Binary alloy on the simple cubic lattice, with V₁, V₂, V₃ and W

The infinite simple cubic lattice consists of the integer points (x, y, z), with metric R² = x² + y² + z². Each site has an occupation n = 0 or 1, and H = Σ V nᵢnⱼ + Σ W nᵢnⱼnₖ, counting each pair once, with couplings labelled by symmetry class. A solute atom has n = 1, and a host atom n = 0. W acts on every image of the straight row (0,0,0), (1,0,0), (2,0,0) (3 per site).

class | R² | example | pairs per site
1 | 1 | (0,0,0) to (1,0,0) | 3
2 | 2 | (0,0,0) to (1,1,0) | 6
3 | 3 | (0,0,0) to (1,1,1) | 4

Bound the least energy per site E₀ at each concentration θ from 0 to 1, for (V₁, V₂, V₃, W) = (−20, 15, 7, −6), (8, 7, 6, −4), (5, 2, 1, −1) and (3, 1, −1, 1).

With spatial averages θ = ⟨n⟩, P = ⟨nᵢnⱼ⟩ and T = ⟨nᵢnⱼnₖ⟩, the energy per site is E = 3V₁P₁ + 6V₂P₂ + 4V₃P₃ + 3WT. An inequality that holds in every state of a small cluster can be averaged over all the cluster's symmetry images. That makes it a linear constraint on these moments in any configuration, periodic or not. Below, a, b, c, … are the values on a cluster's sites, in order, and brackets give the classes of their pairs. Coexisting domains of two structures attain the chord between their points (θ, E). Kanamori's method proves a chord to be E₀ by writing E minus the chord as a sum of nonnegative terms.

For (−20, 15, 7, −6), E = −60P₁ + 90P₂ + 28P₃ − 18T. A search of periodic cells suggests these structures, with moments (θ, P₁, P₂, P₃, T):
I: the pure host; (0, 0, 0, 0, 0); E = 0
II: solute atoms only at (0,0,0), with periods (1,0,0), (0,2,0), (0,0,2) (4-site cell, space group P4/mmm); (1/4, 1/12, 0, 0, 1/12); E = −13/2
III: solute atoms only where z ≡ 0 mod 2 (2-site cell, space group P4/mmm); (1/2, 1/3, 1/6, 0, 1/3); E = −11
IV: host atoms only at (0,0,0), with periods (1,0,0), (0,2,0), (0,0,2) (4-site cell, space group P4/mmm); (3/4, 7/12, 1/2, 1/2, 7/12); E = 27/2
V: the pure solute; (1, 1, 1, 1, 1); E = 40

On the straight row a (0,0,0), b (1,0,0), c (2,0,0) [ab, bc in class 1; abc in T], ⟨ab(1−c) + bc(1−a)⟩ = 2P₁ − 2T, so L₁ = P₁ − T ≥ 0.
On the tetrahedron a (0,0,0), b (1,0,0), c (0,1,0), d (0,0,1) [ab, ac, ad in class 1; bc, bd, cd in 2], the integer N = b+c+d−a has ⟨N⟩ = 2θ and ⟨N²⟩ = 4θ − 6P₁ + 6P₂, so N(N−1) ≥ 0 gives L₂ = θ − 3P₁ + 3P₂ ≥ 0.
Chord I–II is exact, as E + 26θ = 18L₁ + 26L₂ + 12P₂ + 28P₃ ≥ 0.
On the regular tetrahedron a (0,0,0), b (1,1,0), c (1,0,1), d (0,1,1) [all pairs in class 2], N = a+b+c+d has ⟨N⟩ = 4θ and ⟨N²⟩ = 4θ + 12P₂, so (N−1)(N−2) ≥ 0 gives L₃ = 1 − 4θ + 6P₂ ≥ 0.
Chord II–III is exact, as E − (−18θ − 2) = 18L₁ + 26L₂ + 2L₃ + 28P₃ ≥ 0.
On (0,0,0), (1,1,1) [in class 3], L₄ = ⟨(1−a)(1−b)⟩ = 1 − 2θ + P₃ ≥ 0.
On the sites of L₂, N = b+c+d−a has ⟨N⟩ = 2θ and ⟨N²⟩ = 4θ − 6P₁ + 6P₂, so (N−1)(N−2) ≥ 0 gives L₅ = 1 − θ − 3P₁ + 3P₂ ≥ 0.
On the sites of L₃, N = a+b+c+d has ⟨N⟩ = 4θ and ⟨N²⟩ = 4θ + 12P₂, so (N−2)(N−3) ≥ 0 gives L₆ = 3 − 8θ + 6P₂ ≥ 0.
Chord III–IV is exact, as E − (98θ − 60) = 18L₁ + 28L₄ + 26L₅ + 2L₆ ≥ 0.
On (0,0,0), (1,1,0) [in class 2], L₇ = ⟨(1−a)(1−b)⟩ = 1 − 2θ + P₂ ≥ 0.
Chord IV–V is exact, as E − (106θ − 66) = 18L₁ + 28L₄ + 26L₅ + 12L₇ ≥ 0.

The formation energies E − 40θ are −33/2 (II), −31 (III) and −33/2 (IV). A linear program at fixed θ also bounds E₀, starting from the range that the one-site moment leaves each term alone (Fréchet's inequalities). The table gives its bound at the θ of II, III and IV as larger clusters are admitted, and the worst gap there, relative to the 93/4 by which III beats a random arrangement with the same θ, which has E = 49/4.

θ | 1/4 | 1/2 | 3/4 | gap
each term alone (Fréchet) | −39/2 | −39 | 1/2 | 120%
plus L on ≤ 3 sites | −39/2 | −39 | 1/2 | 120%
plus L on ≤ 4 sites | −13/2 | −11 | 27/2 | 0

For (8, 7, 6, −4), E = 24P₁ + 42P₂ + 24P₃ − 12T. The candidates are:
I: θ = 0, E = 0
VI: solute atoms only at (0,0,0), with periods (2,0,0), (0,2,0), (0,0,2) (8-site cell, space group Pm-3m); (1/8, 0, 0, 0, 0); E = 0
II: θ = 1/4, E = 1
VII: solute atoms only at (0,0,0), (0,1,0), (0,0,1), with periods (2,0,0), (0,2,0), (0,0,2) (8-site cell, space group P4/mmm); (3/8, 1/6, 1/12, 0, 1/6); E = 11/2
III: θ = 1/2, E = 11
VIII: host atoms only at (0,0,0), (1,0,0), (0,1,0), with periods (2,0,0), (0,2,0), (0,0,2) (8-site cell, space group P4/mmm); (5/8, 5/12, 1/3, 1/4, 5/12); E = 25
IV: θ = 3/4, E = 40
IX: host atoms only at (0,0,0), with periods (2,0,0), (0,2,0), (0,0,2) (8-site cell, space group Pm-3m); (7/8, 3/4, 3/4, 3/4, 3/4); E = 117/2
V: θ = 1, E = 78

Chord I–VI is exact, as E = 12L₁ + 12P₁ + 42P₂ + 24P₃ ≥ 0.
On the cube a (0,0,0), b (1,0,0), c (0,1,0), d (1,1,0), e (0,0,1), f (1,0,1), g (0,1,1), k (1,1,1) [ab, ac, ae, bd, bf, cd, cg, dk, ef, eg, fk, gk in 1; ad, af, ag, bc, be, bk, ce, ck, df, dg, ek, fg in 2; ak, bg, cf, de in 3], N = a+b+c+d+e+f+g+k has ⟨N⟩ = 8θ and ⟨N²⟩ = 8θ + 24P₁ + 24P₂ + 8P₃, so (N−1)(N−2) ≥ 0 gives L₈ = 1 − 8θ + 12P₁ + 12P₂ + 4P₃ ≥ 0.
Chord VI–II is exact, as E − (8θ − 1) = 12L₁ + L₈ + 30P₂ + 20P₃ ≥ 0.
On the sites of L₈, N = a+b+c+d+e+f+g+k has ⟨N⟩ = 8θ and ⟨N²⟩ = 8θ + 24P₁ + 24P₂ + 8P₃, so (N−2)(N−3) ≥ 0 gives L₉ = 3 − 16θ + 12P₁ + 12P₂ + 4P₃ ≥ 0.
Chord II–VII is exact, as E − (36θ − 8) = 12L₁ + 5L₃ + L₉ + 20P₃ ≥ 0.
On the rectangle a (0,0,0), b (1,1,0), c (0,0,1), d (1,1,1) [ac, bd in 1; ab, cd in 2; ad, bc in 3], N = a+b+c+d has ⟨N⟩ = 4θ and ⟨N²⟩ = 4θ + 4P₁ + 4P₂ + 4P₃, so (N−1)(N−2) ≥ 0 gives L₁₀ = 1 − 4θ + 2P₁ + 2P₂ + 2P₃ ≥ 0.
Chord VII–III is exact, as E − (44θ − 11) = 12L₁ + 5L₃ + 6L₁₀ + 12P₃ ≥ 0.
On the sites of L₁₀, N = a+b+c+d has ⟨N⟩ = 4θ and ⟨N²⟩ = 4θ + 4P₁ + 4P₂ + 4P₃, so (N−2)(N−3) ≥ 0 gives L₁₁ = 3 − 8θ + 2P₁ + 2P₂ + 2P₃ ≥ 0.
Chord III–VIII is exact, as E − (112θ − 45) = 12L₁ + 12L₄ + 5L₆ + 6L₁₁ ≥ 0.
On the sites of L₈, N = a+b+c+d+e+f+g+k has ⟨N⟩ = 8θ and ⟨N²⟩ = 8θ + 24P₁ + 24P₂ + 8P₃, so (N−5)(N−6) ≥ 0 gives L₁₂ = 15 − 40θ + 12P₁ + 12P₂ + 4P₃ ≥ 0.
Chord VIII–IV is exact, as E − (120θ − 50) = 12L₁ + 20L₄ + 5L₆ + L₁₂ ≥ 0.
On the sites of L₈, N = a+b+c+d+e+f+g+k has ⟨N⟩ = 8θ and ⟨N²⟩ = 8θ + 24P₁ + 24P₂ + 8P₃, so (N−6)(N−7) ≥ 0 gives L₁₃ = 21 − 48θ + 12P₁ + 12P₂ + 4P₃ ≥ 0.
Chord IV–IX is exact, as E − (148θ − 71) = 12L₁ + 20L₄ + 30L₇ + L₁₃ ≥ 0.
On (0,0,0), (1,0,0) [in class 1], L₁₄ = ⟨(1−a)(1−b)⟩ = 1 − 2θ + P₁ ≥ 0.
Chord IX–V is exact, as E − (156θ − 78) = 12L₁ + 24L₄ + 42L₇ + 12L₁₄ ≥ 0.
The formation energies E − 78θ are −39/4 (VI), −37/2 (II), −95/4 (VII), −28 (III), −95/4 (VIII), −37/2 (IV) and −39/4 (IX). At θ = 1/2 the linear program's bound, with Fréchet's inequalities always kept, drops from 11 to 9 without L₁. No other single L matters there.

For (5, 2, 1, −1), E = 15P₁ + 12P₂ + 4P₃ − 3T. The candidates are:
I: θ = 0, E = 0
VI: θ = 1/8, E = 0
X: solute atoms only at (0,0,0), with periods (1,1,1), (1,−1,1), (−1,1,1) (4-site cell, space group Im-3m); (1/4, 0, 0, 1/4, 0); E = 1
XI: solute atoms only at (0,0,0), (1,1,0), (1,0,1), with periods (2,0,0), (0,2,0), (0,0,2) (8-site cell, space group Pm-3m); (3/8, 0, 1/4, 0, 0); E = 3
XII: solute atoms only where x + y + z ≡ 0 mod 2 (2-site cell, rock-salt order); (1/2, 0, 1/2, 0, 0); E = 6
XIII: host atoms only at (0,0,0), (1,1,0), (1,0,1), with periods (2,0,0), (0,2,0), (0,0,2) (8-site cell, space group Pm-3m); (5/8, 1/4, 1/2, 1/4, 1/4); E = 10
XIV: host atoms only at (0,0,0), with periods (1,1,1), (1,−1,1), (−1,1,1) (4-site cell, space group Im-3m); (3/4, 1/2, 1/2, 3/4, 1/2); E = 15
IX: θ = 7/8, E = 21
V: θ = 1, E = 28

Chord I–VI is exact, as E = 3L₁ + 12P₁ + 12P₂ + 4P₃ ≥ 0.
Chord VI–X is exact, as E − (8θ − 1) = 3L₁ + L₈ ≥ 0.
Chord X–XI is exact, as E − (16θ − 3) = 3L₁ + L₉ ≥ 0.
On the sites of L₈, N = a+b+c+d+e+f+g+k has ⟨N⟩ = 8θ and ⟨N²⟩ = 8θ + 24P₁ + 24P₂ + 8P₃, so (N−3)(N−4) ≥ 0 gives L₁₅ = 3 − 12θ + 6P₁ + 6P₂ + 2P₃ ≥ 0.
Chord XI–XII is exact, as E − (24θ − 6) = 3L₁ + 2L₁₅ ≥ 0.
On the sites of L₈, N = a+b+c+d+e+f+g+k has ⟨N⟩ = 8θ and ⟨N²⟩ = 8θ + 24P₁ + 24P₂ + 8P₃, so (N−4)(N−5) ≥ 0 gives L₁₆ = 5 − 16θ + 6P₁ + 6P₂ + 2P₃ ≥ 0.
Chord XII–XIII is exact, as E − (32θ − 10) = 3L₁ + 2L₁₆ ≥ 0.
Chord XIII–XIV is exact, as E − (40θ − 15) = 3L₁ + L₁₂ ≥ 0.
Chord XIV–IX is exact, as E − (48θ − 21) = 3L₁ + L₁₃ ≥ 0.
Chord IX–V is exact, as E − (56θ − 28) = 3L₁ + 4L₄ + 12L₇ + 12L₁₄ ≥ 0.
The formation energies E − 28θ are −7/2 (VI), −6 (X), −15/2 (XI), −8 (XII), −15/2 (XIII), −6 (XIV) and −7/2 (IX). At θ = 5/8 the linear program's bound drops from 10 to 71/8 without L₁. No other single L matters there.

For (3, 1, −1, 1), E = 9P₁ + 6P₂ − 4P₃ + 3T. The candidates are:
I: θ = 0, E = 0
X: θ = 1/4, E = −1
XV: solute atoms only where y + z ≡ 0 mod 2 (2-site cell, space group P4/mmm); (1/2, 1/6, 1/6, 1/2, 1/6); E = 1
XIV: θ = 3/4, E = 6
XVI: host atoms only at (0,0,0), (1,1,1), with periods (2,2,0), (2,0,2), (0,2,2) (16-site cell, space group Fd-3m); (7/8, 3/4, 3/4, 13/16, 5/8); E = 79/8
V: θ = 1, E = 14

On the sites of L₄, L₁₇ = ⟨a(1−b)⟩ = θ − P₃ ≥ 0.
Chord I–X is exact, as E + 4θ = 4L₁₇ + 9P₁ + 6P₂ + 3T ≥ 0.
On the square a (0,0,0), b (1,0,0), c (0,1,0), d (1,1,0) [ab, ac, bd, cd in 1; ad, bc in 2], N = a+b+c+d has ⟨N⟩ = 4θ and ⟨N²⟩ = 4θ + 8P₁ + 4P₂, so (N−1)(N−2) ≥ 0 gives L₁₈ = 1 − 4θ + 4P₁ + 2P₂ ≥ 0.
On a (0,0,−1), b (0,0,0), c (1,0,0), d (−1,1,0), e (0,1,0), f (1,1,0), g (0,0,1), add these lines, whose means follow the arrows:
  a + g − 2(b + c + e) → −4θ
  2(bc + be + cf) − (ab + bg) → 4P₁
  2ce + bd + bf → 4P₂
  −(ad + af + dg + fg) → −4P₃
  2(abg + def) → 4T
Over 2⁷ states the least sum is −2, so L₁₉ = 1 − 2θ + 2P₁ + 2P₂ − 2P₃ + 2T ≥ 0.
Chord X–XV is exact, as E − (8θ − 3) = L₁₇ + (3/2)L₁₈ + (3/2)L₁₉ ≥ 0.
On the sites of L₁₈, N = a+b+c+d has ⟨N⟩ = 4θ and ⟨N²⟩ = 4θ + 8P₁ + 4P₂, so (N−2)(N−3) ≥ 0 gives L₂₀ = 3 − 8θ + 4P₁ + 2P₂ ≥ 0.
On a (1,1,−1), b (0,0,0), c (1,0,0), d (2,0,0), e (0,1,0), f (1,1,0), g (2,1,0), k (0,2,0), l (1,2,0), m (2,2,0), o (1,1,1), add:
  4(a + o) − 4(c + e + g + l) − 8f → −16θ
  2(cf + ef + fg + fl) − 2(af + fo) → 4P₁
  bf + ce + cg + df + el + fk + fm + gl → 8P₂
  −2(ab + ad + ak + am + bo + do + ko + mo) → −16P₃
  4afo + 2(bcd + bek + dgm + klm) → 12T
Over 2¹¹ states the least sum is −12, so L₂₁ = 3 − 4θ + P₁ + 2P₂ − 4P₃ + 3T ≥ 0.
Chord XV–XIV is exact, as E − (20θ − 9) = 2L₂₀ + L₂₁ ≥ 0.
On a (0,−1,0), b (1,−1,0), c (−1,0,0), d (0,0,0), e (1,0,0), f (2,0,0), g (−1,1,0), k (0,1,0), l (1,1,0), m (2,1,0), o (0,2,0), p (1,2,0), r (0,0,1), s (1,0,1), t (0,1,1), u (1,1,1), add:
  4(r + s + t + u) − 8(a + b + c + d + e + f + g + k + l + m + o + p) → −80θ
  2(rs + rt + su + tu) + ab + cg + fm + op − 2(de + dk + el + kl) → 4P₁
  4(ru + st) + 3(ac + ae + bd + bf + ck + dg + em + fl + go + kp + lo + mp) + 2(dl + ek) − 2(ds + dt + er + eu + kr + ku + ls + lt) → 32P₂
  −2(as + br + ct + fu + gr + ms + ou + pt) − 4(du + et + ks + lr) → −32P₃
  af + ag + al + bc + bk + bm + cl + co + dm + dp + eg + eo + fk + fp + gp + mo − 2(at + bu + cs + fr + gu + mt + or + ps) → 0, in a further class 5, with R² = 5
  3(adk + bel + cde + def + dko + elp + gkl + klm) → 24T
Over 2¹⁶ states the least sum is −54, so L₂₂ = 27 − 40θ + 2P₁ + 16P₂ − 16P₃ + 12T ≥ 0.
Chord XIV–XVI is exact, as E − (31θ − 69/4) = 2L₇ + (17/2)L₁₄ + (1/4)L₂₂ ≥ 0.
On the sites of L₁, L₂₃ = ⟨b(1−a)(1−c)⟩ = θ − 2P₁ + T ≥ 0.
On a (−1,0,0), b (0,0,0), c (1,0,0), d (0,1,1) [bd in 2; ad, cd in 3; abc in T], L₂₄ = ⟨abc(1−d) + ad(1−b)(1−c) + d(1−a)(1−c) + d(1−a)(1−b)⟩ = 2θ − P₂ − 2P₃ + T ≥ 0.
Chord XVI–V is exact, as E − (33θ − 19) = 8L₇ + 11L₁₄ + L₂₃ + 2L₂₄ ≥ 0.
The formation energies E − 14θ are −9/2 (X), −6 (XV), −9/2 (XIV) and −19/8 (XVI).

The searches whose results were kept took 4 s.